Vibrational levels v = 0 to 5 of ¹²⁰Sn¹²C

The ³Σ⁻ state of ¹²⁰Sn¹²C, not rotating and with electron spin ignored, is modelled in cm⁻¹ on the whole line by

H = −3.029 d²/dx² + V, V = 31410y² − 100y³ + 2000y⁴ + 1100y⁵ + 700y⁶, y = 1 − e⁻ˣ < 1.

Here x = 1.4(r − 2.112) for a bond length r in Å, and the reduced mass 10.908 u gives the kinetic coefficient K = 3.029. V was fitted to B3LYP/def2-TZVPP energies from 1.86 to 2.51 Å (rms error 0.6 cm⁻¹ about its unrounded minimum) and made to keep a single well outside that range; the rounded numbers define H.

Enclose the eigenvalues E₀ < … < E₅. Could a single Morse curve have these 6 levels? All claims are about this model, not about experiment.

Bounds, including derived ones and any figure marked "at least", are rounded outwards (lower ones down, upper ones up). Unless stated otherwise, widths and differences come from the printed numbers.

A lower bound on E₅ from a trial function needs one on E₆ first. The Morse curve M = 31700y² − 11 lies under V, since V − M ≈ 11 − 290y² − 100y³ + 2000y⁴ + 1100y⁵ + 700y⁶ is never negative for y ≤ 1 (Sturm's theorem). Its levels, 619.7396(v + ½) − 3.029(v + ½)² − 11, are lower bounds by the min–max principle: E₀ ≥ 298.1, E₁ ≥ 911.7, E₂ ≥ 1519.4, E₃ ≥ 2120.9, E₄ ≥ 2716.4, E₅ ≥ 3305.9 and E₆ ≥ 3889.3.

As trial functions take φ_v = exp(−(101.67 − v)x − 102.17e⁻ˣ) L_v^(203.34 − 2v)(204.34e⁻ˣ), with L a Laguerre polynomial. They are the eigenfunctions of a Morse curve close to 31619y², and their mean energies ε and variances σ² are rational. Kato's inequalities, ε − σ²/(β − ε) ≤ E_v ≤ ε + σ²/(ε − α) for E_(v−1) ≤ α < ε < β ≤ E_(v+1), pass each level's best bound so far to its neighbour. Going down, the first step is 3310.18663 − 10.097/(3889.3 − 3310.18663) for E₅. Going up from E₀ ≤ 307.8351, the first step is 919.23487 + 2.115/611.39977 for E₁.

v | ε | σ² | lower | upper
0 | 307.83504 | 1.129 | 307.8331 | 307.8351
1 | 919.23487 | 2.115 | 919.2313 | 919.2384
2 | 1525.15181 | 3.566 | 1525.1458 | 1525.1577
3 | 2125.60435 | 4.378 | 2125.5969 | 2125.6117
4 | 2720.61027 | 5.492 | 2720.6009 | 2720.6196
5 | 3310.18663 | 10.097 | 3310.1691 | 3310.2038

Lehmann's method uses all functions at once: if (H − λ)(H − 3889.3) is negative on a j-dimensional space, at least j levels lie between λ and 3889.3, and as at most 6 lie below that, E_(6−j) > λ. Take exp(−(96.67 + k)x − 102.17e⁻ˣ) for k = 0, …, N − 1, which span φ₀ to φ₅ at N = 6. With Ritz values from above, the widths, in parts per million of the fundamental (611.4 cm⁻¹), are as follows. The first row is the table above, and the others are taken before rounding. Only the first row's time includes optimizing the exponents.

functions | E₀ | E₁ | E₂ | E₃ | E₄ | E₅ | time
one each | 3.3 | 12 | 19 | 24 | 31 | 57 | 600 ms
N = 6 | <0.001 | 0.044 | 0.42 | 1.9 | 5.5 | 26 | 6 ms
N = 10 | <0.001 | <0.001 | <0.001 | <0.001 | <0.001 | 2.1 | 10 ms
N = 14 | <0.001 | <0.001 | <0.001 | <0.001 | <0.001 | <0.001 | 20 ms

For v = 3, ε is provably below E_v (by 0.00027), so the mean alone would have been a false upper bound. The best of these enclosures for ¹²⁰Sn¹²C, rounded outwards, are:

v | E_v | E_v − 2E_(v−1) + E_(v−2)
0 | [307.83411, 307.83412] | –
1 | [919.23320, 919.23321] | –
2 | [1525.15106, 1525.15107] | [−5.48125, −5.48121]
3 | [2125.60462, 2125.60463] | [−5.46432, −5.46428]
4 | [2720.60983, 2720.60984] | [−5.44837, −5.44833]
5 | [3310.18171, 3310.18172] | [−5.43335, −5.43331]

A Morse spectrum has equal second differences, so these levels are not one. Extrapolating it from the lowest three gives 10E₂ − 15E₁ + 6E₀ for v = 5. That lies in [3310.01711, 3310.01742], and is too low by at least 0.16 cm⁻¹.

Gaps and ratios use the printed bounds unless stated. Intermediate decimals and uncertified values are each rounded from full precision.